One electron on the bare nuclei of C₂H₈P₂ (SMILES PCCP)

The 12 nuclei of C₂H₈P₂ are fixed by this idealized Z-matrix, in bohr and degrees:
P1
C2 P1 3.5
C3 C2 2.9 P1 112
P4 C3 3.5 C2 112 P1 180
H5 P1 2.65 C2 97 C3 −170
H6 P1 2.65 C2 97 C3 −75
H7 C2 2.05 P1 108 H5 −45
H8 C2 2.05 P1 108 H5 70
H9 C3 2.05 C2 111 P1 −60
H10 C3 2.05 C2 111 P1 60
H11 P4 2.65 C3 97 C2 170
H12 P4 2.65 C3 97 C2 75
One nonrelativistic electron in ℝ³ has H = −½Δ − Σ Zᵢ/rᵢ in atomic units. We enclose the deepest levels of this ion, C₂H₈P₂⁴⁹⁺.

Bounds are rounded outwards (lower ones down, upper ones up). Percentages come from the printed numbers.

Near a nucleus Z, the other 11 attract by Φ + U₁ + U₂ + …, where the multipole Uₗ has the angular mean square (Mₗrˡ)²/(2l+1), so M₁ is the field. Its 1s level should be near e = −Z²/2 − Φ. Distances are shown rounded, but all sums use them unrounded.
P1: Φ = 6/3.5 + 6/5.32 + 15/8.52 + 2×1/2.65 + 2×1/4.57 + 2×1/5.70 + 1/9.94 + 1/9.01 ≈ 6.358, so e ≈ −118.858. The fields, 0.49 from C2, 0.21 from C3, 0.21 from P4, 0.14 from H5 and 7 more, combine to M₁ = 1.00; M₂ = 0.164 and M₃ = 0.062.
P4: Φ = 15/8.52 + 6/5.32 + 6/3.5 + 1/9.94 + 1/9.01 + 1/5.72 + 1/5.65 + 2×1/4.55 + 2×1/2.65 ≈ 6.361, so e ≈ −118.861. The fields, 0.49 from C3, 0.21 from C2, 0.21 from P1, 0.14 from H11 and 7 more, combine to M₁ = 1.00; M₂ = 0.164 and M₃ = 0.062.

Cutting space into disjoint balls and their exterior, with Neumann conditions, lowers every level. For a nucleus alone in a ball of radius d, the slopes of hydrogen's regular s and p solutions at Zd give floors, in units of Z²: P (d = 1) has its first two levels above −0.501×225 and −0.126×225; C (d = 0.7) has no level under −0.522×36; H (d = 0.6) has no level under −2.557. In P1's ball the others attract by at most Σ Z/(distance − 1) ≈ 6/2.5 + 6/4.32 + 15/7.52 + 2×1/1.65 + 2×1/3.57 + 2×1/4.70 + 1/8.94 + 1/8.01, which rounds up to 8.3. The exterior's potential is harmonic, so it is lowest on some ball's surface. For each ball, here are that attraction, the floors under its first two levels, and the floor under the potential on its surface.
ball | others | first | second | surface
P1, P4 | 8.3 | −121.1 | −36.7 | −23.3
C2, C3 | 14.3 | −33.1 | – | −22.9
H7 (the worst H) | 14.2 | −16.8 | – | −15.9
So at most 2 levels lie under ρ = −36.7, set by P1's second level, and the ground energy is at least −121.1, against −1250 for the united atom. The balls tried give no ρ a full hartree above the 1s levels of C, so those aren't enclosed.

With that count, Temple's lower bound lies about σ²/(−36.7 − e) under the energy of a trial function with variance σ². A plain 1s has σ² ≈ M₁²/Z² + 9M₂²/2Z⁴ + 45M₃²/Z⁶. The factor 1 + Σ Uₗ(1/(lZ²) + r/((l+1)Z)), over l ≤ L, cancels those multipoles and gains about 9M₁²/4Z⁴ + 15M₂²/2Z⁶ + 525M₃²/8Z⁸.
P1: σ² ≈ 1.00²/225 + 0.164²/11250 + 0.062²/253125 ≈ 0.0044, and with every remainder bounded it is at most 0.0045, costing 0.0045/82.2 = 5.5×10⁻⁵. Polarizing gains 4.4×10⁻⁵ + 1.8×10⁻⁸ + 9.8×10⁻¹¹, and leaves σ² ≤ 2.7×10⁻⁶, 3.1×10⁻⁸, 1.5×10⁻⁸ for L = 1, 2, 3.
P4: σ² ≈ 1.00²/225 + 0.164²/11250 + 0.062²/253125 ≈ 0.0044, and with every remainder bounded it is at most 0.0045, costing 0.0045/82.2 = 5.5×10⁻⁵. Polarizing gains 4.4×10⁻⁵ + 1.8×10⁻⁸ + 9.8×10⁻¹¹, and leaves σ² ≤ 2.7×10⁻⁶, 3.1×10⁻⁸, 1.5×10⁻⁸ for L = 1, 2, 3.

Lehmann's method treats the 2 functions together: if (H−λ)(H−ρ) is negative on the span of m of them, m levels lie between λ and ρ. Terms between sites are bounded by Cauchy–Schwarz. This and Ritz's upper bounds take 0.2 s of interval arithmetic. The table has each level's enclosure without polarization, its widths before rounding as L grows, and the best enclosure.
level | near | L=0 | widths at L=1, 2, 3 | best | width/Φ
1 | P4 | [−118.860639, −118.860583] | 3×10⁻⁸, 4×10⁻¹⁰, 2×10⁻¹⁰ | [−118.860628459, −118.860628458] | 2×10⁻⁸%
2 | P1 | [−118.858172, −118.858117] | 3×10⁻⁸, 4×10⁻¹⁰, 2×10⁻¹⁰ | [−118.858161753, −118.858161752] | 2×10⁻⁸%

Only the rounding of the Z-matrix makes Φ differ within {P1, P4}, which symmetry would make equivalent. To more digits P4's e is in [−118.8605839, −118.8605838], so level 1 lies between 4.45×10⁻⁵ and 4.47×10⁻⁵ below it. The balls' −121.1 was 1.9% too low.